Anticommutation bounds for the Kitaev–Ising model on a 13-site fragment of the honeycomb lattice

With Pauli matrices X, Y, Z on 13 sites, H is the sum of
−ZᵢZⱼ − 4XᵢXⱼ on i–j = 1–2, 4–7, 6–9, 10–11
−ZᵢZⱼ − 4YᵢYⱼ on i–j = 4–5, 6–7, 8–11, 10–12
−5ZᵢZⱼ on i–j = 2–4, 3–6, 5–8, 7–10, 12–13
Bound its lowest eigenvalue E₀.

Bounds, including those on the stars' eigenvalues, are rounded outwards (lower ones down, upper ones up). Percentages come from the printed bounds.

The 21 terms alone give E₀ ≥ −8×1 − 8×4 − 5×5 = −65. If strings P anticommute in pairs, (Σ cP)² = Σ c². Split H into such groups, and add up their minima:
  −4X₄X₇ − 4Y₄Y₅ − 5Z₂Z₄ ≥ −√57
  −4X₆X₉ − 4Y₆Y₇ − 5Z₃Z₆ ≥ −√57
  −4X₁₀X₁₁ − 4Y₁₀Y₁₂ − 5Z₇Z₁₀ ≥ −√57
  −4Y₈Y₁₁ − 5Z₅Z₈ ≥ −√41
  the 10 terms left, one by one, ≥ −17
So E₀ ≥ −8×1 − 4 − 3×√57 − √41 − 5 ≥ −46.053.

Halving some terms between two groups does better:
  −4X₁X₂ − 2.5Z₂Z₄ ≥ −√22.25
  −4X₄X₇ − 4Y₄Y₅ − 2.5Z₂Z₄ ≥ −√38.25
  −4X₆X₉ − 4Y₆Y₇ − 5Z₃Z₆ ≥ −√57
  −4X₁₀X₁₁ − 2Y₁₀Y₁₂ − 5Z₇Z₁₀ ≥ −√45
  −4Y₈Y₁₁ − 5Z₅Z₈ ≥ −√41
  −2Y₁₀Y₁₂ − 5Z₁₂Z₁₃ ≥ −√29
  the 8 terms left, one by one, ≥ −8
So E₀ ≥ −8×1 − √22.25 − √38.25 − √57 − √45 − √41 − √29 ≥ −44.948.

Or split H into stars, each with half of each of one site's bonds. Their lowest eigenvalues are at least −2.5 for {1,3,9,13}, −3.702 for {2,5,8,12}, −4.624 for {4,6,7,10} and −3.373 for {11}, so E₀ ≥ −46.677.

From above, take a stabilizer state with Z₁Z₂ = X₁X₂ = Z₆Z₉ = Z₄Z₅ = Y₄Y₅ = Z₆Z₇ = Z₈Z₁₁ = Y₈Y₁₁ = Z₁₀Z₁₂ = Z₃Z₆ = Z₇Z₁₀ = Z₁₂Z₁₃ = +1. The other 9 terms average 0, as each anticommutes with one of these (Z₄Z₇ with Y₄Y₅, X₄X₇ with Z₄Z₅, X₆X₉ with Z₆Z₇, Z₁₀Z₁₁ with Y₈Y₁₁, X₁₀X₁₁ with Z₈Z₁₁, Y₆Y₇ with Z₆Z₉, Y₁₀Y₁₂ with Z₇Z₁₀, Z₂Z₄ with X₁X₂, …). So E₀ ≤ −3×5 − 3×4 − 6×1 = −33.

A Lanczos vector on 8192 states certifies E₀ ≤ −41.04766. Relative to that upper bound, the groups are 9.5% off, the stars 14% and the stabilizer state 20%. A moment bound minimizes ⟨H⟩ requiring only ⟨O†O⟩ ≥ 0, for O in the span of 1 and:
  the 39 single Paulis (112 moments after symmetry): no gain over −65
  the 21 terms, knowing only which anticommute (Lovász): E₀ ≥ −43.540, 6.1% off
  the terms, with their true products (204 moments): E₀ ≥ −43.540, 6.1% off
  + all strings on a site or bond (619 moments, 0.2 s): E₀ ≥ −41.916, 2.1% off
  + products of touching terms (1230 moments, 1 s): E₀ ≥ −41.194, 0.36% off
  + products of any two terms (4743 moments, 36 s): E₀ ≥ −41.0505, 0.0069% off

Uncertified means of each type of term:
term | Lovász | last relaxation | a ground state
ZZ on 1–2, 4–7, 6–9, … | 0.869 | 0.832 | 0.833
XX | 0.611 | 0.530 | 0.529
ZZ on 4–5, 6–7, 8–11, … | 0.840 | 0.846 | 0.846
YY | 0.511 | 0.436 | 0.435
ZZ on 2–4, 3–6, 5–8, … | 0.750 | 0.756 | 0.756